Freezing one spin at a time: a lower bound for a ring of 10 sites in the Hubbard model

The 10 sites have one orbital each, and the 10 bonds are 1–2–…–10 and 1–10. The Hamiltonian is H = −t Σ hᵢⱼ + U Σ nᵢ↑nᵢ↓, where hᵢⱼ = Σσ (c†ᵢσ cⱼσ + h.c.) hops along a bond. Here t = 1 and U = 6, so energies are in units of t.

We bound E₀, the lowest energy of this finite lattice model with eight electrons, from below using only 10×10 matrices.

Bounds are rounded outwards (lower ones down, upper ones up), unless marked “about”. Percentages come from the printed numbers.

The one-electron levels are ±2, ±1.618 (twice) and ±0.618 (twice), so eight free electrons leave an open shell, with two in the two orbitals at −0.618. Minimizing the one-body part and the interaction separately gives about −11.71. From above, the best determinant found, which breaks spin symmetry with |n↑ − n↓| up to 0.87, gives −4.957 and a Lanczos vector of spin 1 over 44,100 determinants gives E₀ ≤ −6.684, a correlation energy of 1.727.

Every multiplet has a state with four electrons of each spin. Write H = H↑ + H↓, where H↑ has the up spins' one-body terms and half of the interaction. The down electrons don't move in H↑ (a Falicov–Kimball model), so its minimum is found by freezing them on four sites, raising those by 3, and filling the lowest four levels. H↓ has the same minimum. There are 210 patterns, in 16 symmetry classes, and all were bounded in interval arithmetic in <0.01 s. These are the lowest eight and the highest two. A bond is cut if just one of its ends holds a frozen electron.

frozen on | equivalent patterns | bonds cut | moving electrons there | energy ≥
{1, 2, 4, 5} | 10 | 4 | 0.27 | −3.7257
{1, 2, 6, 7} | 5 | 4 | 0.26 | −3.7198
{1, 2, 3, 5} | 20 | 4 | 0.25 | −3.6907
{1, 2, 3, 7} | 10 | 4 | 0.24 | −3.6892
{1, 2, 4, 7} | 20 | 6 | 0.32 | −3.6817
{1, 3, 4, 6} | 10 | 6 | 0.35 | −3.6658
{1, 3, 4, 7} | 20 | 6 | 0.31 | −3.6521
{1, 2, 5, 7} | 20 | 6 | 0.30 | −3.6483
{1, 2, 5, 8} | 10 | 6 | 0.35 | −3.3391
{1, 3, 5, 7} | 10 | 8 | 0.42 | −3.3044

With {1, 2, 4, 5} frozen, the filled levels are −1.773, −1.137, −0.618 and −0.198, and the next is 0.759. Before rounding, the filled levels add up to the table's first energy, so E₀ ≥ 2×(−3.7257) = −7.4514. That closes 85% of the distance from −11.71 to the upper bound and leaves 44% of the correlation energy. A term Σ wᵢ(nᵢ↑ − nᵢ↓) can be moved from one half to the other, but all sites are equivalent and the bound is concave in w, so that gains nothing. For other U and electron numbers N the same steps give:

U | N | a lowest pattern at w = 0 | bonds cut | E₀ ≥ | E₀ ≤ (determinant)
−4 | 8 | {1, 3, 6, 8} | 8 | −21.943 | −19.932
0.5 | 8 | {1, 3, 6, 8} | 8 | −11.100 | −10.958
2 | 8 | {1, 3, 6, 8} | 8 | −9.598 | −8.708
4 | 8 | {1, 3, 4, 6} | 6 | −8.201 | −6.288
8 | 8 | {1, 2, 6, 7} | 4 | −7.036 | −4.370
16 | 8 | {1, 2, 3, 4} | 2 | −6.474 | −3.778
6 | 2 | {1} | 2 | −3.847 | −3.659
6 | 4 | {1, 2} | 2 | −6.928 | −5.950
6 | 6 | {1, 2, 3} | 2 | −8.485 | −6.204
6 | 10 | {1, 3, 5, 7, 9} | 10 | −5.315 | −3.240
6 | 12 | {1, 2, 3, 4, 5, 8} | 4 | 4.548 | 7.043
6 | 14 | {1, 2, 3, 4, 5, 6, 7} | 2 | 15.515 | 17.796